Second-order bounds on the N–C midpoint density in BNC

BNC is linear, in the order B–N–C along z. It has B–N = 1.42 Å and N–C = 1.19 Å. Ĥ is the Coulomb Hamiltonian of 8 electrons (10 more are frozen) in 9 orbitals: 1π⁴ 6σ² 7σ² of Hartree–Fock (RHF) in cc-pVDZ, and the lowest 5 of the 6 virtual combinations closest to the STO-3G space. Its rounded integrals define a finite-basis problem, not the continuum one. Energies are in Eh, with totals counted from E(RHF) = −116.911 Eh. The Fock levels are 1π −0.562 (68% on N), 6σ −0.540 (94% on C), 7σ −0.386 (95% on B), 2π 0.114 (60% on B), 3π 0.328 (37% on C) and 8σ 0.581 (56% on B). Percentages are uncertified weights of orbitals on atoms and, below, of vectors in excitations i → a of the RHF determinant (only the largest are listed).

ψ is the lowest of 1386 ¹A₁ states (in C₂v), and A is the N–C midpoint density, the density of all electrons halfway between those nuclei (in a₀⁻³). Operators are projected on these states. Enclose ⟨A⟩ in ψ with a width quadratic in the error of the trial states φ: configuration interaction truncated by excitation rank. A sharp floor under the second level may be used. Bounds are rounded outwards. Widths are taken from the printed bounds; other table entries, intermediate steps and diagnostics use unrounded values.

As exceptions, shares of the width and ratios quoted in the text come from the printed numbers. The bound s on the sine of φ's angle to ψ is rounded up.

The one-electron matrix of A has the rounded eigenvalues 0 (×8), 0.04922, and the frozen electrons add 0.41590. Filling the unrounded ones from either end with 4 pairs gives A₋ = 0.4158 ≤ A ≤ A₊ = 0.5144. The second ¹A₁ level (76% 1π → 2π), rounded down, is β = 0.226. A verified Cholesky factorization of Ĥ − β plus a rank-one term proves that only ψ lies below it (this step needs the whole matrix, and is not timed below). Let E and a be the means in φ, r = (Ĥ − E)φ, σ = ‖r‖ and f = (A − a)φ. By Temple and Eckart, the sine of φ's angle to ψ is at most s = σ/√(σ² + (β − E)²).

For x ⊥ φ, subtracting [Ĥ, |x⟩⟨φ| − |φ⟩⟨x|] from A leaves ⟨A⟩ unchanged since ψ is an eigenstate (the hypervirial theorem). In φ, the mean becomes a′ = a − 2⟨r, x⟩ and the spread ρ = ‖f − Kx‖, where K is Ĥ − E projected off φ. Splitting ψ along and across φ then puts ⟨A⟩ between a′ ∓ 2sρ + s²(A∓ − a′ ∓ 2σ‖x‖), and solving Kx ≈ f removes the term linear in s.

CISDTQ5 has E = −0.0921 and σ = 0.01296, so s = 0.01296/√(0.01296² + 0.3181²) ≈ 0.0408. It has a = 0.486203, ‖f‖ = 0.03165 and ⟨r, f⟩ = −1.14×10⁻⁶. On f, K has mean 0.80175 and root mean square 0.84756, so the best multiple is x = (0.80175/0.84756²) f = 1.12 f, with ρ = 0.03165×√(1 − (0.80175/0.84756)²) ≈ 0.0103. With x minimizing ρ among m vectors f, Kf, …:
m | ms | ρ | ‖x‖ | a′ | 2sρ | lower | upper
0 | – | 0.0317 | 0 | 0.486203 | 0.00258 | 0.4835 | 0.4889
1 | 4 | 0.0103 | 0.0353 | 0.486206 | 0.000836 | 0.4852 | 0.4871
2 | 7 | 0.00387 | 0.0418 | 0.486196 | 0.000315 | 0.48576 | 0.48656
4 | 11 | 0.00118 | 0.0435 | 0.486197 | 9.61×10⁻⁵ | 0.48598 | 0.48635
8 | 15 | 0.000250 | 0.0439 | 0.486196 | 2.04×10⁻⁵ | 0.48605 | 0.48627
16 | 23 | 7.06×10⁻⁶ | 0.0439 | 0.486196 | 5.75×10⁻⁷ | 0.48607 | 0.48625

At m = 16 the bounds are 0.486196 − 5.75×10⁻⁷ − 0.00166×(0.07040 + 0.0011) and 0.486196 + 5.75×10⁻⁷ + 0.00166×(0.02820 + 0.0011). The two terms in ρ are then 0.64% of the width, against 96% at m = 0. The last x is 63% 6σ → 8σ and 14% 7σ → 8σ, and its largest contributions to a′ − a are −1.4×10⁻⁶ (1π² 6σ² 7σ² → 2π⁴ 3π²), −1.0×10⁻⁶ (1π³ 6σ 7σ² → 2π² 3π³ 8σ) and −7.8×10⁻⁷ (1π³ 6σ 7σ² → 2π³ 3π² 8σ).

Diagonalization gives 0.4861954, from which these errors are counted. Each row uses the first m within 15% of its best width (before clipping to A's range), and the last column divides its width by 0.00217, the distance from RHF's 0.48837 to the uncertified true 0.48620 (A₋ or A₊ marks a bound no better than that):
φ | dimension | σ | s | error of a | of the last a′ | width at m = 0 | m used | lower | upper | relative width
RHF | 1 | 0.318 | 0.816 | 0.0022 | 0.00087 | 0.099 | 4 | A₋ | A₊ | 45
CISD | 68 | 0.126 | 0.378 | 0.00037 | 7.5×10⁻⁵ | 0.062 | 8 | 0.474 | 0.493 | 8.8
CISDT | 280 | 0.0920 | 0.282 | 0.00026 | 6.8×10⁻⁵ | 0.044 | 8 | 0.4798 | 0.4894 | 4.4
CISDTQ | 726 | 0.0252 | 0.0792 | 3.0×10⁻⁵ | 2.3×10⁻⁶ | 0.012 | 8 | 0.48569 | 0.48644 | 0.35
CISDTQ5 | 1128 | 0.0130 | 0.0408 | 8.1×10⁻⁶ | 9.8×10⁻⁷ | 0.0054 | 16 | 0.48607 | 0.48625 | 0.083
CISDTQ56 | 1339 | 0.00197 | 0.00621 | 6.2×10⁻⁷ | <10⁻⁸ | 0.00080 | 16 | 0.4861926 | 0.4861966 | 0.0018

From CISD to CISDTQ56, s falls 61-fold, the plain width 78-fold and the corrected one 4800-fold. The RHF value, 0.488367104, is first excluded by CISDTQ, and CISDTQ56 proves that correlation in this space lowers ⟨A⟩ by 0.0021705 to 0.0021746 a₀⁻³. Of the uncertified shift, −0.00217, changes of occupation (chiefly 1π −0.090, 6σ −0.030, 7σ −0.084, 2π +0.113 and 3π +0.085) supply −0.00126. The other −0.00091 is off-diagonal, A_pq times the density matrix, with its largest terms from 6σ–8σ (2×0.0202×(−0.0395) ≈ −0.0016) and 7σ–8σ (2×0.00784×0.0292 ≈ 0.00046).

Changing N–C from 1.19 Å, with new orbitals, CISDTQ56 gives:
N–C | RHF | range | s | m | ρ | a′ | lower | upper
1.00 Å | 0.7384 | [0.641, 0.781] | 0.0021 | 16 | 6.2×10⁻⁶ | 0.7369008 | 0.7369003 | 0.7369010
1.40 Å | 0.3154 | [0.2481, 0.3298] | 0.027 | 16 | 2.5×10⁻⁶ | 0.311757 | 0.311710 | 0.311771
1.60 Å | 0.211 | [0.1388, 0.2192] | 0.081 | 16 | 5.1×10⁻⁶ | 0.20559 | 0.20514 | 0.20569
1.90 Å | 0.1174 | [0.0502, 0.1204] | 0.26 | 16 | 7.1×10⁻⁵ | 0.1090 | 0.1050 | 0.1099

So ⟨A⟩ falls at each step from 1.00 Å to 1.90 Å.